Grand potential of free fermions on the pyrochlore lattice at T = 1/2

The infinite pyrochlore lattice has sites A, B, C and D in each cell (r₁,r₂,r₃). The bonds are A–B, A–B(−1,0,0), A–C, A–C(0,−1,0), A–D, A–D(0,0,−1), B–C, B–C(1,−1,0), B–D, B–D(1,0,−1), C–D, C–D(0,1,−1) and their translates, where a bare letter means cell 0. Spinless fermions hop with the one-particle matrix h, whose elements are −1 on every bond, with site energies −1 measured from the chemical potential. With Boltzmann's constant 1, bound W = −1/2 − T ln 2 − Ω, where Ω is the grand potential per site.

Bounds are rounded outwards (lower ones down, upper ones up), and the gaps between them come from the printed numbers.

Over h's eigenvalues ε, Ω = ⟨ε⟩/2 − T⟨ln 2cosh(ε/2T)⟩. So W is the mean of g(x) = (1/2) ln cosh(√x) over the spectrum of x = h². As a sum of T ln(1 + x/ν²) over Matsubara frequencies ν, g has derivatives of alternating sign. The largest absolute row sum of h is 7, so x ≤ 49.

Summing the squares in a row of hᵏ gives the diagonal of h²ᵏ.
h²: 7×1² = 7; h⁴: 7² + 6×4² + 18×1² = 163; h⁶: 31² + 6×22² + 18×7² + 6×2² + 42×1² = 4813; h⁸: 163² + 6×118² + 12×47² + 6×46² + 6×20² + 12×12² + 24×11² + 6×10² + 24×2² + 54×1² = 157099.

For k = 0, 1, …, the moments mₖ = ⟨xᵏ⟩ begin 1, 7, 163, 4813, 157099, 5506297, 203747473, 7859681683. The means of (49 − x)xᵏ begin 42, 180, 3174, 78738, 2191554, 66061080.

A Gauss, Radau or Lobatto rule replaces the spectrum by a few weighted nodes with the same moments up to order K, fixing none, one or both ends of x's range as nodes. The others are the roots of a polynomial that is orthogonal under the weight which vanishes at those ends. The rule integrates a Hermite interpolant of g, whose remainder has one sign, so rules with a node at 0 give lower bounds and the others upper bounds.
K = 1: Lobatto gives (6/7) g(0) + (1/7) g(49), so W ≥ 0.450.
   Gauss gives g(7), so W ≤ 0.979.
K = 2: Radau gives (114/163) g(0) + (49/163) g(163/7), so W ≥ 0.621.
   Radau gives (294/313) g(30/7) + (19/313) g(49) ≈ 0.6541 + 0.1914, so W ≤ 0.846.
K = 3: Lobatto gives 0.64882 g(0) + 0.32544 g(529/30) + 0.025743 g(49) ≈ 0 + 0.5705 + 0.0812, so W ≥ 0.651.
   Gauss, from the roots of 19x² − 612x + 1187, gives 0.8244 g(2.073) + 0.17556 g(30.138) ≈ 0.3303 + 0.4211, so W ≤ 0.752.
K = 4: Radau, from the roots of 1187x² − 52529x + 407028, gives 0.5720 g(0) + 0.31603 g(10.015) + 0.1120 g(34.24) ≈ 0 + 0.3908 + 0.2889, so W ≥ 0.679.
   Radau, from the roots of 2803x² − 75991x + 113849, gives 0.7862 g(1.592) + 0.2014 g(25.52) + 0.01244 g(49) ≈ 0.254 + 0.439 + 0.039, so W ≤ 0.732.
K = 5: Lobatto, from the roots of 113849x² − 4015703x + 21008882, gives 0.5060 g(0) + 0.3307 g(6.389) + 0.15486 g(28.883) + 0.008461 g(49) ≈ 0 + 0.304 + 0.362 + 0.027, so W ≥ 0.693.
   Gauss, from the roots of 38801x³ − 2364681x² + 34164516x − 40457822, gives 0.7542 g(1.298) + 0.19335 g(20.53) + 0.052439 g(39.11) ≈ 0.205 + 0.371 + 0.146, so W ≤ 0.722.

Gaps are relative to the last row's midpoint, W ≈ 0.715, and some odd K are skipped.
K | W ≥ | W ≤ | gap/W
6 | 0.705 | 0.720 | 2.1%
7 | 0.7097 | 0.7172 | 1.0%
8 | 0.7125 | 0.7164 | 0.55%
10 | 0.7143 | 0.7156 | 0.18%
12 | 0.71487 | 0.71528 | 0.057%
14 | 0.71504 | 0.71519 | 0.021%
These rules and 14 exact moments took 0.7 s. The high-temperature series begins 7/4 − 163/24 + 4813/90 − 2670683/5040 ≈ −481.5, with growing terms. At K = 8, knowing only x ≤ 98 gives W ≤ 0.7169, and having no ceiling W ≤ 0.7172, which multiply the gap by 1.1 and 1.2.

Now reverse the hopping's sign on the B–D(1,0,−1) bonds.
At A and C, h²: 7×1² = 7; h⁴: 7² + 4×4² + 2×2² + 18×1² = 139; h⁶: 27² + 3×22² + 18² + 2×14² + 4×7² + 12×5² + 2×3² + 4×2² + 42×1² = 3469.
At B and D, h²: 7×1² = 7; h⁴: 7² + 3×4² + 2×2² + 18×1² = 123; h⁶: 23² + 3×22² + 2×14² + 2×7² + 6² + 12×5² + 4×3² + 2×2² + 42×1² = 2893.
The moments become 1, 7, 131, 3181, 84555, 2368417, …, first differing at m₂. With the same K for both models, it takes K = 4 to prove that this lowers Ω, by W ≥ 0.752 against the old bound, W ≤ 0.732.